Hydrogen near a hard hyperbolic hollow

Let r₁ and r₂ be the distances from z = −2 and z = 2 on the axis. An electron is kept to r₁ − r₂ > 3.2, with ψ = 0 on the boundary and H = −½∇² − 1/r₂, in atomic units. Enclose E, the lowest level with L_z = 0, in the 3D continuum.

Bounds are rounded outwards (lower ones down, upper ones up), as are the least and greatest ratios before they are added. Gaps come from the printed numbers.

Removing the wall gives E ≥ −1/2.

With ξ, η = (r₁ ± r₂)/4 and ψ = f(ξ)g(η), 2r₁r₂(H − ε)ψ/ψ = α(ξ) + β(η), where
  αf = (1 − ξ²)f″ − 2ξf′ − (8εξ² + 4ξ)f,
  βg = (η² − 1)g″ + 2ηg′ + (8εη² − 4η)g.
For positive f and g that vanish at the wall, min α + min β ≥ 0 proves E ≥ ε, and max α + max β ≤ 0 proves E ≤ ε, since (H − ε)ψ/ψ then has one sign (Barta). Write ε = −p²/8. Put t = (ξ − 1)/(ξ + 1) in f and η = 1 − 0.2t in g, with derivatives in t from now on. The form f = e^(−pξ)(ξ + 1)^σ u(t), with σ = 2/p − 1, keeps α bounded. When a quotient's numerator and denominator are expanded in t^j(1 − t)^(n − j), it is a weighted mean of the ratios of their coefficients.

At p = 0.557:
  310249αu = −(310249t − 620498t² + 310249t³)u″ − (310249 + 295769.228t − 1297253t²)u′ − (1602875.171999 + 2082249t)u,
  u = 4 + 17t + 7t²,
  α = (−11685733.687996 − 49292922.799983t − 20018855.395993t² − 757687t³)/[310249(4 + 17t + 7t²)],
  with ratios −11685733.687996/1240996 ≈ −9.416, −84350123.863971/8997221 ≈ −9.375, −153661902.059947/16443197 ≈ −9.345, −81755198.883972/8686972 ≈ −9.411.
  βg = −(10t − t²)g″ − (10 − 2t)g′ − (4.310249 − 0.9240996t + 0.01240996t²)g, and a finite β needs g″(1) = −(8/9)g′(1),
  g = (1 − t)(122 − 46t + 5t²) = 122 − 168t + 51t² − 5t³,
  β = (1154.149622 − 384.9883948t − 5.57384172t² + 5.19135616t³ − 0.0620498t⁴)/(122 − 46t + 5t²),
  with ratios 1154.149622/122 ≈ 9.460, 4231.6100932/442 ≈ 9.574, 5764.35870588/599 ≈ 9.623, 3455.67697632/360 ≈ 9.599, 768.71669184/81 ≈ 9.490.
Since −9.42 + 9.46 > 0, E ≥ −0.038782.

At p = 0.55:
  484αu = −(484t − 968t² + 484t³)u″ − (484 + 519.2t − 2068t²)u′ − (2533.19 + 3364t)u,
  u = 2 + 9t + 4t²,
  α = (−9422.38 − 41943.51t − 18206.36t² − 784t³)/[484(2 + 9t + 4t²)],
  with ratios −9422.38/968 ≈ −9.734, −70210.65/7260 ≈ −9.671, −130360.52/13552 ≈ −9.619, −70356.25/7260 ≈ −9.691.
  βg = −(10t − t²)g″ − (10 − 2t)g′ − (4.3025 − 0.921t + 0.0121t²)g,
  g = (1 − t)(41 − 16t + 2t²) = 41 − 57t + 18t² − 2t³,
  β = (393.5975 − 157.399t + 0.1629t² + 2.0356t³ − 0.0242t⁴)/(41 − 16t + 2t²),
  with ratios 393.5975/41 ≈ 9.600, 1416.991/148 ≈ 9.574, 1889.5509/200 ≈ 9.448, 1104.5544/120 ≈ 9.205, 238.3728/27 ≈ 8.829.
Since −9.61 + 9.60 < 0, E ≤ −0.037812.

Polynomials fitted to flatten α and β do better, and are checked exactly. Numerical solutions guide the fits and each ε. The ranges are taken at ε ≈ E, and gaps are relative to the free level's binding 1/2.
degree | range of α | range of β | lower | upper | relative gap | seconds
2 | 0.022 | 4.1 | −0.042 | −0.027 | 0.030 | 0.1
3 | 4.9e-5 | 0.12 | −0.03849 | −0.03806 | 8.6e-4 | 0.1
4 | 1.1e-6 | 0.0025 | −0.0382652 | −0.0382562 | 1.8e-5 | 0.1
6 | 4.3e-9 | 2.3e-7 | −0.03826012571 | −0.03826012484 | 1.7e-9 | 0.2
α and β approach the separation constants −9.529 and 9.529 (uncertified).

Scaling the wall and both foci together:
nucleus's z | lower | upper
1.4 | −0.03418 | −0.03417
1.8 | −0.03675 | −0.03674
2 | −0.03827 | −0.03826
2.8 | −0.04705 | −0.04704